A strict-correlation bound on the ground state of two electrons hopping on 5 sites of a simple cubic lattice

A finite lattice model has two spin-polarized electrons, at most one per site. The sites are A (0,0,0), B (0,0,1), C (1,0,1), D (0,0,2), E (1,0,2). The Coulomb pair energy 100/r is rounded to w = 100, 71, 50, 45 at squared distances r² = 1, 2, 4, 5. A trap 5r² around B gives the rounded site energies v = A 5, B 0, C 5, D 5, E 10. With n_i counting the particles on site i, the Hamiltonian is Ĥ = T + Σ v_i n_i + W, where W is the total repulsion and T hops with amplitude −t = −5 along the bonds AB, BC, BD, CE, DE. E₀ is its lowest eigenvalue.

Bounds are rounded outwards (lower ones down, upper ones up). Gaps come from the printed numbers.

The pair energies are
    B   C   D   E
A 100  71  50  45
B     100 100  71
C          71 100
D             100

Upper bounds. Without hopping, a best configuration (list of occupied sites) is AD, with repulsion 50 and site energy 10, so E₀ ≤ 60. A trial vector from diagonalizing 10 states gives E₀ ≤ 53.327, with ⟨n⟩ = A 0.97, B 0.04, C 0.02, D 0.43, E 0.54. Gaps are relative to the 6.673 that hopping gains.

Lower bounds. For any potential u, Ĥ = (T + Σ (v_i + u_i) n_i) + (W − Σ u_i n_i). The first part describes free fermions, and is at least the sum of its lowest filled levels, which are rounded down here. The second is classical, and is at least its minimum over the 10 configurations.
1. Take u = 0. The filled levels sum to −7.326 + 2.452 = −4.874. The classical minimum is 45, at AE. So E₀ ≥ 40.126 (gap 198%).
2. Take u = −v, which leaves bare hopping. The filled levels sum to −10.679 − 3.311 = −13.990. The classical minimum is 50 + 10 = 60, at AD (tied with AE). So E₀ ≥ 46.010 (gap 110%).
3. Take the mean field of the trial occupations, Σ_{j≠i} w_ij ⟨n_j⟩, rounded and shifted: u = (0, 129, 106, 57, 40). The filled levels sum to 4.797 + 47.787 = 52.584. The classical minimum is 100 − 235 = −135, at BC. So E₀ ≥ −82.416 (gap 2034%).
4. Maximize over u, which is Kohn–Sham theory with the strictly correlated functional, and round: u = (6, 32, 26, 5, 0). The filled levels sum to 3.804 + 9.876 = 13.680. The classical minimum is 71 − 32 = 39, at AC (tied with AD, AE and BE). So E₀ ≥ 52.680 (gap 9.7%).

Before u is rounded, mixtures of the free ground states and of the classical minima share one density, A 0.93, B 0.07, C 0.02, D 0.47, E 0.51 (uncertified). The determinant of the filled levels is itself a trial state, with energy at most 54.9. The gap of 0.647 has two sources: the trial vector lies 0.342 above step 4's sum of levels and 0.305 above its classical minimum. Six of the vector's likeliest configurations are
configuration | repulsion W | Σu | W − Σu above its minimum | probability
AE | 45 | 6 | 0 | 0.513
AD | 50 | 11 | 0 | 0.428
BE | 71 | 32 | 0 | 0.024
AC | 71 | 32 | 0 | 0.022
BD | 100 | 37 | 24 | 0.0062
AB | 100 | 38 | 23 | 0.0060

Changing the hopping, with u optimized anew and each gap relative to that hopping's gain:
t | E₀ ≥, with u = 0 | E₀ ≥, best u | E₀ ≤ | gap
2 | 47.4 | 57.615 | 57.724 | 4.8%
5 | 40.1 | 52.680 | 53.327 | 9.7%
20 | −1.2 | 16.49 | 20.31 | 9.6%
50 | −85.0 | −65.58 | −59.96 | 4.7%
200 | −504.7 | −484.22 | −477.63 | 1.2%